Particular solutions in a notched heptagon

The vertices are A(0, 0), B(3, 0), C(7, 2), D(8, 4), E(6, 5), F(6, 7) and G(1, 6), anticlockwise. Enclose the lowest eigenvalues of the continuum −∇² with hard walls.

Bounds are rounded outwards (lower ones down, upper ones up), and the relative error ε is rounded up.

In polar coordinates about a corner, with θ = 0 on the next side and continuous across the polygon, write [ν] = J_ν(0.738r) sin νθ. If ν is a multiple of 180°/angle, this vanishes on both adjacent sides. The sum u of the terms below solves −∇²u = 0.738²u exactly, and is fitted to be small on the walls. Every fit starts from an accurate finite-element estimate of the level.

corner | angle | terms | r, θ at (3.5, 3.5) | value there
A | 80.54° | −2.27[2.235] | 4.950, 45.0° | −1.0220
B | 153.43° | 0.71[1.173] − 0.57[2.346] − 1.88[3.519] | 3.536, 55.3° | 0.2237
C | 143.13° | 1.44[1.258] − 2.2[2.515] + 1.24[3.773] | 3.808, 93.4° | 1.2710
D | 90° | −1.45[2] + 0.46[4] | 4.528, 32.9° | −0.5661
E | 243.43° | 1.12[0.739] − 0.16[1.479] + 0.38[2.218] + 1.89[2.958] − 2.22[3.697] | 2.915, 121.0° | 0.3106
F | 78.69° | −0.32[2.287] | 4.301, 43.2° | −0.1465
G | 110.77° | 1.83[1.625] − 0.71[3.250] | 3.536, 54.5° | 0.9340

side | u at its midpoint, corner by corner | proved bound on its size along the side
AB | 0.4290 + 0.0590 − 0.3864 + 0.0578 − 0.1618 = −0.0024 | 0.018
BC | −0.4333 − 0.4888 + 1.1284 − 0.0374 − 0.1638 = 0.0051 | 0.0084
CD | 0.2720 − 0.3556 + 0.0625 + 0.1081 − 0.0861 = 0.0009 | 0.0048
DE | 0.4425 − 0.9347 + 0.0842 + 0.0666 + 0.3382 = −0.0032 | 0.0063
EF | 0.5123 − 0.8449 − 0.3313 + 0.3061 + 0.3526 = −0.0052 | 0.0086
FG | 0.0080 + 0.1085 − 0.6856 + 0.0316 + 0.5422 = 0.0047 | 0.0074
GA | 0.4612 + 0.7667 + 0.3153 − 1.5021 − 0.0423 = −0.0012 | 0.0086

On the disc of radius 2.85 about (3.5, 3.5), the angular mean of u is 1.005 J₀(0.738r), whose square integrates to 1.005²π×2.85²(J₀² + J₁²), with J₀ = 0.165 and J₁ = 0.568 at the rim. So ‖u‖ ≥ 3.00. Then ε = (wall maximum)√area/‖u‖ ≤ 0.018√37.5/3.00 ≤ 0.037, and Moler–Payne puts a level between 0.738²/(1 ± ε), in [0.525, 0.566]. It is λ₁, since finite elements prove λ₂ ≥ 1.22. Longer sums, with the wavenumber refitted, give:

terms | relative error ε | lower | upper | time
24 | 0.0037 | 0.5434 | 0.5476 | 0.3 s
32 | 0.00044 | 0.54526 | 0.54575 | 0.4 s
40 | 3.7×10⁻⁵ | 0.545487 | 0.545529 | 0.5 s
48 | 8.5×10⁻⁶ | 0.5455034 | 0.5455128 | 0.5 s

With one corner left out and all 40 terms placed at the others, ε is 0.20 without E (ν = 0.739), 0.018 without B (ν = 1.173), 0.014 without C (ν = 1.258), 0.0081 without G (ν = 1.625), 0.00068 without A (ν = 2.235), 0.00052 without F (ν = 2.287) and 0.00013 without D (ν = 2).

Higher levels are enclosed in the same way, and numbered by finite-element bounds on their neighbours.

level | the one before ≤ | the next ≥ | ε, 48 terms | enclosure
2 | 0.546 | 1.43 | 1.8×10⁻⁵ | 1.235896 to 1.235941
3 | 1.24 | 2.15 | 3.2×10⁻⁵ | 1.449371 to 1.449464
4 | 1.45 | 2.33 | 5.8×10⁻⁵ | 2.19174 to 2.19200